12 repelling beads joined by 18 springs

Classical beads a to l move in a plane. Each of the springs ab, ak, al, bc, bd, bg, cd, ci, ck, de, dh, ef, eg, fg, hi, hj, ij, kl has the energy r²/2, and each of the 66 pairs of beads adds −ln r, r being their distance. Springs can cross. Enclose the lowest energy E₀.

Bounds are rounded outwards (lower ones down, upper ones up), the best c down, and energies in other dimensions up. Gaps come from the printed bounds.

For any w > 0, −ln r ≥ m(w) − wr²/2 with m = (1 + ln w)/2, and equality at w = 1/r². Giving each pair a weight w leaves Σ m(w) plus a quadratic form in the positions, with the matrix Ω = L − L(w), where L is the springs' graph Laplacian and L(w) that of the weights. So Ω ⪰ 0 proves E₀ ≥ Σ m(w).

Equal weights. The degrees are 3, 4, 4, 4, 3, 2, 3, 3, 3, 2, 3, 2, and det(λ − L) = λ(λ − 2)(λ − 3)²(λ − 4)²(λ³ − 10λ² + 26λ − 11)². Its lowest nonzero root, 0.5226, must cover the eigenvalue 12w of L(w), so w = 0.04355 and E₀ ≥ −70.42.

Paths. There are 18, 21, 18, 9 pairs at graph distances D = 1, 2, 3, 4. Try w = c/D². By Cauchy–Schwarz a pair's r² is at most D times the sum of r² along a shortest path, so it loads each spring there by c/D, shared equally among such paths. The loads, divided by c, are
ab bg ci ck de dh: 1 + 4/2 + (11/2)/3 + 3/4 = 5.5833
bc bd cd: 1 + 3/2 + 3/3 + (4/3)/4 = 3.8333
al ef fg hj ij kl: 1 + 1/2 + (3/2)/3 + 2/4 = 2.5
ak eg hi: 1 + 1/2 + 1/3 + (2/3)/4 = 2
Loads up to 1 keep Ω ⪰ 0, so c ≈ 0.1791. The unrounded c gives m ≈ −0.35989, −1.05304, −1.45851, −1.74619 and E₀ ≥ −70.57. Testing Ω directly allows c = 0.26, for −58.27.

Free weights. E is convex in the Gram matrix of the beads, so its minimum in 11 dimensions is easy to find, and its unrounded distances give the best w, here rounded down.
pairs | D | r | w | m
ab bg ci ck de dh | 1 | 2.565 | 0.151 | −0.4452
ak eg hi | 1 | 1.125 | 0.789 | 0.3815
al ef fg hj ij kl | 1 | 1.468 | 0.463 | 0.1150
bc bd cd | 1 | 1.807 | 0.306 | −0.0921
ac be bk ch dg di | 2 | 2.935 | 0.116 | −0.5771
ad bh bi ce cg dk | 2 | 4.145 | 0.0581 | −0.9228
ag eh ik | 2 | 4.744 | 0.0444 | −1.0573
bf bl cj cl df dj | 2 | 4.002 | 0.0624 | −0.8871
ae ai ei gh gk hk | 3 | 5.396 | 0.0343 | −1.1863
af ej fh gl il jk | 3 | 6.203 | 0.0259 | −1.3268
ah ek gi | 3 | 5.869 | 0.029 | −1.2702
bj cf dl | 3 | 5.463 | 0.0335 | −1.1981
aj el fi fk gj hl | 4 | 6.862 | 0.0212 | −1.4269
fj fl jl | 4 | 7.656 | 0.017 | −1.5373
Ω has the diagonal 1.234, 2.58, 2.58, 2.58, 1.234, 0.788, 1.234, 1.234, 1.234, 0.788, 1.234, 0.788, and exact elimination finds only the positive pivots 1.23, 2.00, 2.38, 2.02, 0.927, 0.502, 0.04, 0.08, 0.743, 0.02, 0.03. So E₀ ≥ −54.264. Weights of 14 digits (0.01 s) give −54.195667, and with the best of 150 descents in 2D,
−54.195667 ≤ E₀ ≤ −54.195666.

Relative to the spring energy, which the virial theorem fixes at 33, the gap is 49% with equal weights, 50% with paths, 12% with the best c and under 0.0001% with free weights. The relaxed optimum spans 2 dimensions (numerically), with Σx² = 60.0, 60.0 along its principal axes. In 1D the best found is −39.738.